A particle in a heptomino

A · · ·
B · C ·
D E F G

A to G are unit squares. Bound the lowest eigenvalue λ of the continuum −∇² in the lettered region, with ψ = 0 on its walls. Where is the coarse lower bound's slack?

Bounds are rounded outwards (lower ones down, upper ones up). Gaps come from the printed bounds.

Enlarging the region lowers λ, so the enclosing 4×3 box gives λ ≥ π²(1/16 + 1/9) ≥ 1.713. Rounding it into a disc of the same area 7 also lowers it (Faber–Krahn), so λ ≥ 2.4048²π/7 ≥ 2.595. Along a wall-to-wall chord of length ℓ, the kinetic energy is at least π²/ℓ² per unit probability. Summed over the axis-parallel chords through a point, 1/ℓ² is 1/16 + 1/9 = 25/144 in D; 1/16 + 1/4 = 5/16 in F; 1/16 + 1 = 17/16 in E and G; 1/9 + 1 = 10/9 in A and B; 1/4 + 1 = 5/4 in C. So λ ≥ 25π²/144 ≥ 1.713.

The inscribed 4×1 rectangle DEFG gives λ ≤ 17π²/16 ≤ 10.49. A better trial state mixes the normalized ground states of three rectangles, each extended by zero: u₁ on DEFG (4×1, level 10.49), u₂ on ABD (1×3, level 10.97) and u₃ on CF (1×2, level 12.34). Where they overlap, (∫uᵢuⱼ, ∫∇uᵢ·∇uⱼ) is (0.0859, 0.148) for u₁u₂; (0.347, 1.08) for u₁u₃. These are rounded to the safe side, and ψ = 10u₁ + 3u₂ + 6u₃ has ∫ψ² ≥ 191.794 and ∫|∇ψ|² ≤ 1730.45, so λ ≤ 9.023.

Hersch's method gives each shared edge its own number p, and adds p∫ψ² over that edge to the energy on one side and −p∫ψ² on the other, which changes nothing in total. Each square then separates into intervals with these Robin coefficients at their ends (∞ at walls), and λ is at least the lowest square's level. The table gives each interval's two coefficients and its ground state, with rounded constants and coordinates measured within the square, and adds up the exact levels, each rounded down.

square | x ends: ground state | y ends: ground state | level ≥
A | (∞, ∞): sin(πx) | (−1.7, ∞): sinh(1.55(1−y)) | 9.86 − 2.42 = 7.44
B | (∞, ∞): sin(πx) | (−1.5, 1.7): sinh(1.49(1−y) + 1.4) | 9.86 − 2.23 = 7.63
C | (∞, ∞): sin(πx) | (−1.7, ∞): sinh(1.55(1−y)) | 9.86 − 2.42 = 7.44
D | (∞, 0.1): sin(1.63x) | (∞, 1.5): sin(2.17y) | 2.66 + 4.72 = 7.38
E | (−0.1, −1.4): cosh(1.55x − 0.065) | (∞, ∞): sin(πy) | −2.41 + 9.86 = 7.45
F | (1.4, 1.7): cos(1.56x − 0.73) | (∞, 1.7): sin(2.22y) | 2.43 + 4.94 = 7.37
G | (−1.7, ∞): sinh(1.55(1−x)) | (∞, ∞): sin(πy) | −2.42 + 9.86 = 7.44

Hence λ ≥ 7.37, set by F. Subdividing tightens this. Each row below uses the optimal p on its grid for the lower bound, and Rayleigh–Ritz with piecewise biquadratic functions for the upper one. Graded parts grow as 1:3:5:… from both ends.

parts per side | numbers p | functions | lower | upper | gap/upper | time
1 | 6 | 13 | 7.41 | 8.31 | 11% | 7 ms
2 equal | 40 | 81 | 7.52 | 8.18 | 8.1% | 10 ms
4 equal | 192 | 385 | 7.77 | 8.10 | 4.1% | 30 ms
8 equal | 832 | 1665 | 7.92 | 8.08 | 2.0% | 90 ms
8 graded | 832 | 1665 | 7.992 | 8.060 | 0.84% | 90 ms
16 graded | 3456 | 6913 | 8.037 | 8.057 | 0.25% | 0.4 s

The certificate's 7.37 closes 87% of the gap between Faber–Krahn's 2.595 and the upper bound 8.057.

With undivided squares, the best p makes all 7 levels equal, and their Lagrange multipliers act as probabilities. On the best trial state the 7 inequalities have a total slack of 8.057 − 7.41 ≈ 0.65. The shares, uncertified, are:

square | multiplier | trial probability | slack
F | 57.6% | 60.9% | 71.7%
E | 14.6% | 14.2% | 7.6%
C | 15.1% | 13.0% | 7.7%
G | 8.1% | 7.9% | 6.2%
D | 3.4% | 3.2% | 6.0%
B | 1.1% | 0.8% | 0.8%
A | 0.1% | <0.1% | <0.1%